Temple–Kato bounds from the top down for a linear rotor in an axial field

(a) A linear rotor has H = L² + V with V = 9 cos θ + 4 cos²θ, in units of its rotational constant. E₀ < E₁ < … are its levels with L_z = 2. Starting from a crude lower bound on E₂, enclose E₁ and then E₀.
(b) As in (a), with V = 9 cos θ + 9 cos²θ.

Bounds are rounded outwards (lower ones down, upper ones up), and energy variances are rounded up. Gaps and percentages come from the rounded numbers as printed.

(a) Writing ψ = f(θ) sin²θ e^(2iϕ) turns H into −∇² + V on f, where ∇²f = f″ + 5f′ cot θ, with weight sin⁵θ, and V gains the constant 6. With c = cos θ ∈ [−1, 1] and the constant 6 included, V = 4c² + 9c + 6.

Without V, level n is n(n + 5). Since
  V − 1 = 4c² + 9c + 5 = (c + 1)(4c + 5) ≥ 0
min–max gives E₂ ≥ 14 + 1 = 15.

Write η for a state's mean energy and σ² for its variance. For χ = 1/3 + c − c², (H − 13)χ = −4c⁴ − 5c³ + 10c²/3 + 2c − 1/3. Averaging over the normalized measure, ⟨cⁿ⁺²⟩/⟨cⁿ⟩ = (n + 1)/(n + 7) and odd moments vanish, so ⟨c²⟩ = 1/7, ⟨c⁴⟩ = 1/21, ⟨c⁶⟩ = 5/231 and ⟨c⁸⟩ = 5/429. Then
  ‖χ‖² = ⟨c⁴ − 2c³ + c²/3 + 2c/3 + 1/9⟩ = 1/21 + 1/21 + 1/9 = 13/63
  (χ, (H − 13)χ) = ⟨4c⁶ + c⁵ − 29c⁴/3 − c³/3 + 31c²/9 + c/3 − 1/9⟩ = 20/231 − 29/63 + 31/63 − 1/9 = 5/693
  ‖(H − 13)χ‖² = ⟨16c⁸ + 40c⁷ − 5c⁶/3 − 148c⁵/3 − 56c⁴/9 + 50c³/3 + 16c²/9 − 4c/3 + 1/9⟩ = 80/429 − 25/693 − 8/27 + 16/63 + 1/9 = 5924/27027
so η₁ = 13 + (5/693)/(13/63) = 1864/143 and σ₁² = (5924/27027)/(13/63) − (5/143)² < 1.07. As (H − E₁)(H − 15) ≥ 0, E₁ ≥ 1864/143 − 1.07/(15 − 1864/143) > 12.49044.

Now E₁ ≥ 37/3 serves in Temple's inequality for the lowest level. For f = 1 − 5c/4 + 5c²/12, (H − 5)f = 5c⁴/3 − 5c³/4 − c² + c/4 + 1/6. With the same moments,
  ‖f‖² = ⟨25c⁴/144 − 25c³/24 + 115c²/48 − 5c/2 + 1⟩ = 25/3024 + 115/336 + 1 = 1021/756
  (f, (H − 5)f) = ⟨25c⁶/36 − 125c⁵/48 + 45c⁴/16 + 5c³/48 − 179c²/144 + c/24 + 1/6⟩ = 125/8316 + 15/112 − 179/1008 + 1/6 = 41/297
  ‖(H − 5)f‖² = ⟨25c⁸/9 − 25c⁷/6 − 85c⁶/48 + 10c⁵/3 + 67c⁴/72 − 11c³/12 − 13c²/48 + c/12 + 1/36⟩ = 125/3861 − 425/11088 + 67/1512 − 13/336 + 1/36 = 989/36036
so η = 5 + (41/297)/(1021/756) = 57303/11231 and σ² = (989/36036)/(1021/756) − (1148/11231)² < 0.00988. Thus E₀ ≥ 57303/11231 − 0.00988/(37/3 − 57303/11231) > 5.10085.

Since E₀ ≤ 57303/11231, also (H − 57303/11231)(H − E₁) ≥ 0, and χ gives Kato's E₁ ≤ 1864/143 + 1.07/(1864/143 − 57303/11231) < 13.16985.

So 5.10085 ≤ E₀ ≤ 5.10222, a gap of 0.014% of the height above the bottom of the well (10.1). Numerically (uncertified) E₀ ≈ 5.101844. On the same scale the lower bound misses it by 0.0098%, and the upper by 0.0037%. The interval 12.49044 ≤ E₁ ≤ 13.16985, around the numerical 12.955567, is 8.7% of the numerical spacing.

(b) With c = cos θ ∈ [−1, 1] and the constant 6 included, V = 9c² + 9c + 6.

Without V, level n is n(n + 5). Since
  V − 15/4 = 9c² + 9c + 9/4 = 9(c + 1/2)² ≥ 0
min–max gives E₂ ≥ 14 + 15/4 = 71/4.

For χ = 1/4 + c − c², (H − 14)χ = −9c⁴ + 21c²/4 + c/4. Averaging over the normalized measure, ⟨cⁿ⁺²⟩/⟨cⁿ⟩ = (n + 1)/(n + 7) and odd moments vanish, so ⟨c²⟩ = 1/7, ⟨c⁴⟩ = 1/21, ⟨c⁶⟩ = 5/231 and ⟨c⁸⟩ = 5/429. Then
  ‖χ‖² = ⟨c⁴ − 2c³ + c²/2 + c/2 + 1/16⟩ = 1/21 + 1/14 + 1/16 = 61/336
  (χ, (H − 14)χ) = ⟨9c⁶ − 9c⁵ − 15c⁴/2 + 5c³ + 25c²/16 + c/16⟩ = 15/77 − 5/14 + 25/112 = 75/1232
  ‖(H − 14)χ‖² = ⟨81c⁸ − 189c⁶/2 − 9c⁵/2 + 441c⁴/16 + 21c³/8 + c²/16⟩ = 135/143 − 45/22 + 21/16 + 1/112 = 881/4004
so η₁ = 14 + (75/1232)/(61/336) = 9619/671 and σ₁² = (881/4004)/(61/336) − (225/671)² < 1.1. As (H − E₁)(H − 71/4) ≥ 0, E₁ ≥ 9619/671 − 1.1/(71/4 − 9619/671) > 14.013.

Now E₁ ≥ 14 serves in Temple's inequality for the lowest level. For f = 1 − c, (H − 6)f = 3c − 9c³. With the same moments,
  ‖f‖² = ⟨c² − 2c + 1⟩ = 1/7 + 1 = 8/7
  (f, (H − 6)f) = ⟨9c⁴ − 9c³ − 3c² + 3c⟩ = 3/7 − 3/7 = 0
  ‖(H − 6)f‖² = ⟨81c⁶ − 54c⁴ + 9c²⟩ = 135/77 − 18/7 + 9/7 = 36/77
so η = 6 and σ² = (36/77)/(8/7) = 9/22. Thus E₀ ≥ 6 − (9/22)/(14 − 6) = 1047/176 > 5.948.

Since E₀ ≤ 6, also (H − 6)(H − E₁) ≥ 0, and χ gives Kato's E₁ ≤ 9619/671 + 1.1/(9619/671 − 6) < 14.468.

So 5.948 ≤ E₀ ≤ 6.000, a gap of 0.63% of the height above the bottom of the well (8.23). Numerically (uncertified) E₀ ≈ 5.9846. On the same scale the lower bound misses it by 0.44%, and the upper by 0.19%. The interval 14.013 ≤ E₁ ≤ 14.468, around the numerical 14.3568, is 5.4% of the numerical spacing. Note that η₁ ≈ 14.3353 lies below E₁, so it is no upper bound.